Two-electron density-matrix bounds for NaSe, (7e, 8o)

The bond length is set to 2.60 Å. H is the Coulomb Hamiltonian of 7 electrons in the 8 natural orbitals of a ²B₂ CASSCF/cc-pVDZ solution, with 19 inner orbitals (10 a₁, 1 a₂, 4 b₁, 4 b₂) kept full. This finite model is defined by its integrals in double precision, and its lower bounds say nothing about the continuum.

Orbitals (C2v labels; main atomic weights; outer means beyond the valence shells):
1 (a₁): σ on Se; Se 4s 82%, Se 4p 9%
2 (b₁): Se 4pπ
3 (a₁): σ on Se; Se 4p 82%, Se 4s 13%
4 (b₂): Se 4pπ
5 (b₁): outer Se dπ
6 (a₁): outer Se dσ
7 (b₂): outer Se dπ
8 (a₁): outer Se dδ

The determinant Φ with occupations |22210000⟩ and unpaired spins up lies at −2561.6959 hartree. E is H's lowest doublet eigenvalue, in millihartree (mEh) from there, and −E will be called the correlation energy. How closely does each positivity condition bound E, and what does it forbid?

Energy bounds are rounded outwards (lower ones down, upper ones up). The gaps and percentages that follow come from the printed numbers, and are rounded down where marked ≥.

⟨H⟩ is linear in the one- and two-electron density matrices (the moments), so its minimum under conditions that every state obeys is a lower bound, here certified in interval arithmetic. The minimizing moments are called the optimum. With annihilators a, occupations n = a†a and their total N, ⟨B†B⟩ ≥ 0 for any linear combination B of monomials aa (D), a†a† (Q) or a†a (G). For aaa (T1) or a†aa (T2), the three-electron terms cancel in ⟨B†B + BB†⟩ ≥ 0. With S_z = S = 1/2, the sum rules are ⟨X(N↑ − 4)⟩ = ⟨X(N↓ − 3)⟩ = ⟨XS₊⟩ = 0 for X = 1 or a†a. They fix 6 ↑↑, 12 ↑↓ and 3 ↓↓ electron pairs, and 6, 20 and 10 hole pairs. The 876 distinct moments fill blocks of these sizes.
operators | A₁ | A₂ | B₁ | B₂
D, Q, ΔS_z = 0 | 24 | 8 | 16 | 16
D, Q, ΔS_z = ±1 | 8 | 4 | 8 | 8
G, ΔS_z = 0 | 48 | 16 | 32 | 32
G, ΔS_z = ±1 | 24 | 8 | 16 | 16
T1, ΔS_z = ±1/2 | 64 | 48 | 56 | 56
T1, ΔS_z = ±3/2 | 12 | 16 | 14 | 14
T2, ΔS_z = ±1/2 | 224 | 144 | 184 | 184
T2, ΔS_z = ±3/2 | 64 | 48 | 56 | 56

H couples Φ by V = 115 mEh to a function with occupations |21111100⟩ that lies Δ = 1437 above it, so those two alone reach about Δ/2 − √(V² + Δ²/4) = −9.1. Full CI (588 ²B₂ functions) gives a state Ψ with the leading weights |22210000⟩ 0.966, |21111100⟩ 0.0044, |12210001⟩ 0.0036, |22010200⟩ 0.0030, |12120010⟩ 0.0030, |21111001⟩ 0.0025 and occupations 1.989, 1.981, 1.971, 0.999, 0.017, 0.016, 0.013, 0.013. Another doublet lies only about 4.1 mEh higher, so an optimum may resemble a mixture of states more than Ψ. Ψ proves E ≤ −53.115 and is numerically exact, so a lower bound's gap to that is its own slack. Among cheaper upper bounds, CISD (78 functions) gives −51.79, CISDT (248 functions) gives −52.52 and CISDTQ (460 functions) gives −53.107, with excitations counted by orbital occupations.

In the ladder, Pauli caps each spin orbital at one electron. An eigenvalue is the least value of a condition's mean square over B with coefficients of norm 1, and the last column has those below −10⁻⁵ of the next two conditions, at each optimum.
conditions | E ≥ | gap | gap over −E | seconds | eigenvalues
D | −2207 | 2153.885 | 4055% | 0.6 | Q −1.8, G −5.8
D+Pauli | −1394 | 1340.885 | 2524% | 0.5 | Q −0.97, G −2.6
DQ | −304 | 250.885 | 472% | 0.5 | G −0.52, T1 −0.16
DG | −76.1 | 22.985 | 43% | 0.7 | Q −0.015, T1 −0.016
DQG | −70.80 | 17.685 | 33% | 0.9 | T1 −0.0075, T2 −0.012
DQG+T1 | −61.47 | 8.355 | 16% | 1.5 | T2 −0.0036
DQG+T2 | −53.385 | 0.270 | 0.51% | 11 | T1 −0.00014
DQG+T1+T2 | −53.382 | 0.267 | 0.50% | 14 | –

D alone lets orbital 1 [σ on Se] hold 3.23 electrons, and Pauli closes 38% of the D gap.

The D+Pauli optimum violates Q, for example on orbitals 1, 3 [σ on Se]. Take B₁ = a†₁↑a†₁↓ and B₂ = a†₃↑a†₃↓.
rounded mean of | Ψ | D+Pauli
B₁†B₁ = (1−n₁↑)(1−n₁↓) = 1 − n₁↑ − n₁↓ + n₁↑n₁↓ | 0.001 | 0.445
B₂†B₂ = (1−n₃↑)(1−n₃↓) = 1 − n₃↑ − n₃↓ + n₃↑n₃↓ | 0.008 | 0.388
B₁†B₂ = a₁↓a₁↑a†₃↑a†₃↓ = a†₃↑a†₃↓a₁↓a₁↑ | 0.002 | −1.384
In the last column the cross term's size exceeds the Cauchy–Schwarz limit √(0.445×0.388) = 0.416. For B = B₁ + B₂, ⟨B†B⟩ = 0.445 + 0.388 − 2×1.384 = −1.935, against 0.013 in Ψ. In all, Q closes 81% of the D+Pauli gap. Imposing this 2×2 block alone gives E ≥ −1338, or 5.1% of the gain from Q. All of Q on these 2 orbitals gives E ≥ −1248, or 13% of that gain.

The DQ optimum violates G, for example on orbitals 5 [outer Se dπ] and 6 [outer Se dσ]. Take B₁ = a†₆↓a₅↓ and B₂ = a†₅↑a₆↑.
rounded mean of | Ψ | DQ
B₁†B₁ = n₅↓(1−n₆↓) = n₅↓ − n₅↓n₆↓ | 0.007 | 0.000
B₂†B₂ = (1−n₅↑)n₆↑ = n₆↑ − n₅↑n₆↑ | 0.007 | −0.005
B₁†B₂ = a†₅↓a₆↓a†₅↑a₆↑ = a†₅↑a†₅↓a₆↓a₆↑ | 0.003 | 0.057
The last column's −0.005 for B₂ is already impossible, and the cross term makes it worse. For B = B₁ − B₂, ⟨B†B⟩ = 0.000 − 0.005 − 2×0.057 = −0.119, against 0.008 in Ψ. In all, G closes 93% of the DQ gap. Imposing this 2×2 block alone gives E ≥ −300, or 1.7% of the gain from G. All of G on these 2 orbitals gives E ≥ −294, or 4.3% of that gain.

The DG optimum violates Q, for example on orbitals 2, 4 [Se 4pπ]. Take B₁ = a†₂↑a†₂↓ and B₂ = a†₄↑a†₄↓.
rounded mean of | Ψ | DG
B₁†B₁ = (1−n₂↑)(1−n₂↓) = 1 − n₂↑ − n₂↓ + n₂↑n₂↓ | 0.0049 | 0.0059
B₂†B₂ = (1−n₄↑)(1−n₄↓) = 1 − n₄↑ − n₄↓ + n₄↑n₄↓ | 0.0048 | 0.0054
B₁†B₂ = a₂↓a₂↑a†₄↑a†₄↓ = a†₄↑a†₄↓a₂↓a₂↑ | 0.0000 | −0.0072
In the last column the cross term's size exceeds the Cauchy–Schwarz limit √(0.0059×0.0054) = 0.0056. For B = B₁ + B₂, ⟨B†B⟩ = 0.0059 + 0.0054 − 2×0.0072 = −0.0031, against 0.0097 in Ψ. In all, Q closes 23% of the DG gap. Imposing this 2×2 block alone gains next to nothing. All of Q on these 2 orbitals gains next to nothing.

The DQG optimum violates T1, for example on orbitals 2, 4 [Se 4pπ] and 8 [outer Se dδ]. For B = a₈↑a₄↑a₂↑ (braces are anticommutators), {B†, B} = n₂↑n₄↑n₈↑ + (1−n₂↑)(1−n₄↑)(1−n₈↑) = 1 − n₂↑ − n₄↑ − n₈↑ + n₂↑n₄↑ + n₂↑n₈↑ + n₄↑n₈↑ has the mean 0.002 in Ψ, but −0.004 in that optimum. In all, T1 closes 53% of the DQG gap. Imposing this inequality alone gives E ≥ −70.60, or 2.1% of the gain from T1. All of T1 on these 3 orbitals gives E ≥ −70.59, or 2.3% of that gain.

The DQG optimum violates T2, for example on orbitals 1, 3 [σ on Se] and 8 [outer Se dδ]. Take B₁ = a†₃↑a₈↑a₃↓ and B₂ = a†₃↑a₈↑a₁↓.
rounded mean of | Ψ | DQG
{B₁†, B₁} = (1−n₃↑)n₃↓n₈↑ + n₃↑(1−n₃↓)(1−n₈↑) = n₃↑ − n₃↑n₃↓ − n₃↑n₈↑ + n₃↓n₈↑ | 0.0056 | 0.0157
{B₂†, B₂} = n₁↓(1−n₃↑)n₈↑ + (1−n₁↓)n₃↑(1−n₈↑) | 0.0041 | −0.0008
{B₁†, B₂} = [(1−n₃↑)n₈↑ − n₃↑(1−n₈↑)]a†₃↓a₁↓ = −(n₃↑ − n₈↑)a†₃↓a₁↓ | −0.0006 | −0.0072
The last column's −0.0008 for B₂ is already impossible, and the cross term makes it worse. For B = B₁ + 2B₂, ⟨B†B + BB†⟩ = 0.0157 − 4×0.0008 − 4×0.0072 = −0.0163, against 0.0196 in Ψ. In all, T2 closes 98% of the DQG gap. Imposing this 2×2 block alone gives E ≥ −70.51, or 1.7% of the gain from T2. All of T2 on these 3 orbitals gives E ≥ −69.80, or 5.7% of that gain.

T2 closes 97% of the DQG+T1 gap. Its eigenvalue −0.0036 at that optimum belongs to B = 0.24 a†₈↑a₈↓a₃↑ + 0.23 n₃↑a₃↓ + 0.22 a†₃↑a₆↑a₁↓ − 0.22 n₈↑a₃↓ + 0.21 a†₃↓a₆↓a₁↓ + …

The optima's moments, here and above, are uncertified. In this selection, n with no arrow counts both spins, and S is an orbital's spin.
rounded mean of | Ψ | DQG+T1+T2 | DQG+T1 | DQG | DQ
n₁ | 1.989 | 1.989 | 1.986 | 1.980 | 1.887
n₂ | 1.981 | 1.963 | 1.659 | 1.596 | 1.532
n₃ | 1.971 | 1.970 | 1.958 | 1.954 | 1.688
n₄ | 0.999 | 1.017 | 1.325 | 1.388 | 1.487
n₅ | 0.017 | 0.017 | 0.020 | 0.023 | 0.113
n₆ | 0.016 | 0.016 | 0.020 | 0.021 | 0.108
n₇ | 0.013 | 0.014 | 0.017 | 0.021 | 0.110
n₈ | 0.013 | 0.013 | 0.015 | 0.017 | 0.075
a†₆↑a†₆↓a₃↓a₃↑ | −0.055 | −0.055 | −0.065 | −0.058 | −0.215
a†₅↑a†₅↓a₂↓a₂↑ | −0.046 | −0.045 | −0.039 | −0.038 | −0.173
a†₇↑a†₇↓a₃↓a₃↑ | −0.044 | −0.044 | −0.050 | −0.052 | −0.142
S₃·S₆ | −0.005 | −0.005 | −0.004 | −0.006 | −0.002

So −53.382 ≤ E ≤ −53.115. CISD provably holds at least 51.79/70.80 ≥ 73.1% of the correlation energy by DQG, and 51.79/53.382 ≥ 97.0% by DQG+T1+T2.